The transverse-field Ising model on a wheel of 10 with spokes to alternate sites, at Γ = 1

With Pauli matrices on 11 sites, H = C − Γ Σ Xᵢ and C = Σ J ZᵢZⱼ over 15 bonds:
J = 2 on 1–2, 3–4, 5–6, 7–8, 9–10
J = 1 on 1–11, 3–11, 5–11, 7–11, 9–11
J = −1 on 1–10, 2–3, 4–5, 6–7, 8–9
Bound the lowest energy E₀.

Bounds are rounded outwards (lower ones down, upper ones up), and the values g(b) are rounded down before they are summed. Errors come from the printed bounds.

C is least, −14, in 10 configurations, such as {2,3,6,7,9} down, which frustrates 1–11, 5–11, 8–9. So −14 − 11×1 = −25 ≤ E₀ ≤ −14. Give each site half of its bonds' energy, of size at most ½Σ|J|. Xᵢ anticommutes with that, so E₀ ≥ −5×√(1² + 1.5²) − 5×√(1² + 2²) − √(1² + 2.5²) ≥ −22.887. That ignores frustration. Sharing out only 0.55C, and bounding the rest by C's minimum, E₀ ≥ −0.45×14 − 5×√(1² + 0.825²) − 5×√(1² + 1.1²) − √(1² + 1.375²) ≥ −21.916.

No off-diagonal element is positive, so E₀ ≥ min Hψ/ψ over configurations, for any ψ > 0 (Barta). Take ψ = r^(C/2) with r = 0.686. If flipping site i raises C by 2bᵢ, then Hψ/ψ = Σ g(bᵢ) with g(b) = −b/2 − 0.686ᵇ, which is at least −2.652 at b = 5, −2.222 at 4, −1.823 at 3, −1.471 at 2, −1.186 at 1, −1 at 0, −0.958 at −1, −1.125 at −2, −1.598 at −3, −2.516 at −4, −4.083 at −5. The worst configuration at each value of C:
C | configurations | down spins of the worst | Hψ/ψ
−14 | 10 | {2,3,6,7,9} | 2g(4) + 4g(3) + 3g(2) + 2g(1) ≥ −18.521
−12 | 30 | {2,4,5,8,9} | 2g(4) + 4g(3) + 2g(2) + g(1) + g(0) + g(−1) ≥ −17.822
−10 | 52 | {2,3,6,7} | 2g(4) + 4g(3) + 2g(2) + 2g(−1) + g(−2) ≥ −17.719
−8 | 120 | {1,2,4,5,8,9} | 2g(4) + 3g(3) + g(2) + 2g(1) + g(0) + g(−2) + g(−3) ≥ −17.479
−6 | 200 | {1,4,5,8} | g(4) + 3g(3) + 3g(2) + g(1) + g(−1) + g(−3) + g(−4) ≥ −18.362
−4 | 210 | {2,3,6,7,8} | g(4) + 3g(3) + 2g(2) + g(0) + 2g(−1) + g(−3) + g(−4) ≥ −17.663
−2 | 250 | {1,4,5,7,8} | g(4) + 2g(3) + 2g(2) + 2g(1) + g(−2) + 2g(−3) + g(−4) ≥ −18.019
0 | 304 | {1,2,4,5,8} | g(4) + 2g(3) + g(2) + g(1) + g(0) + g(−1) + g(−2) + 2g(−3) + g(−4) ≥ −17.32
2 | 250 | {1,4,8} | g(3) + 3g(2) + 2g(1) + g(−1) + 2g(−3) + 2g(−4) ≥ −17.794
4 | 210 | {2,4,8} | 2g(2) + 3g(1) + g(0) + 2g(−1) + 2g(−4) + g(−5) ≥ −18.531
6 | 200 | {2,6} | 2g(2) + 2g(1) + 3g(−1) + g(−2) + 2g(−4) + g(−5) ≥ −18.428
8 | 120 | {2,3,4,7,8} | g(3) + g(2) + g(0) + 2g(−1) + g(−2) + 3g(−3) + 2g(−4) ≥ −17.161
10 | 52 | {1,3,4,7,8} | g(2) + 2g(1) + 2g(−2) + 4g(−3) + 2g(−4) ≥ −17.517
12 | 30 | {1,2,5,6,8} | g(1) + g(0) + g(−1) + 2g(−2) + 4g(−3) + 2g(−4) ≥ −16.818
14 | 10 | {1,2,5,6} | 2g(−1) + 3g(−2) + 4g(−3) + 2g(−4) ≥ −16.715
So Barta's bound is E₀ ≥ −18.531.

The eigenvector certifies −17.34830 ≤ E₀ ≤ −17.34829. It has mean X ≈ 0.58, and weight ≈ 0.35 on the 10 minima of C. Optimized Barta and Rayleigh bounds, with sizes counted after symmetry, and errors from that upper end relative to the 3.34829 that it gains below −14:
  log ψ ∝ C (1 parameter): −18.520 (35%) and −17.039 (9.2%)
  a weight per bond (3 parameters): −18.247 (27%) and −17.101 (7.4%)
  + ZᵢZⱼ at distance 2 (7 parameters): −17.820 (14%) and −17.308 (1.2%)
  + all ZᵢZⱼ (11 parameters): −17.701 (11%) and −17.326 (0.67%)
  + any function of each bᵢ (15 parameters, 0.1 s): −17.583 (7.0%) and −17.333 (0.46%)
Minimizing ⟨H⟩ subject only to ⟨O†O⟩ ≥ 0 needs no enumeration. It gives −18.230 (26%; 36 moments) with O spanned by 1 and single Paulis, −18.230 (26%; 77 moments) with bond ZZ too and −17.579 (6.9%; 477 moments, 0.3 s) with all bond strings.

The two simple lower bounds at other fields, each retuned, with wC shared out among the sites and the rest bounded by C's minimum:
Γ | w | anticommutation ≥ | r | Barta ≥ | E₀ ≤
0.25 | 0.15 | −15.99 | 0.495 | −14.59 | −14.18
3 | 1 | −38.71 | 0.853 | −36.30 | −35.43
10 | 1 | −111.86 | 0.9514 | −111.04 | −110.74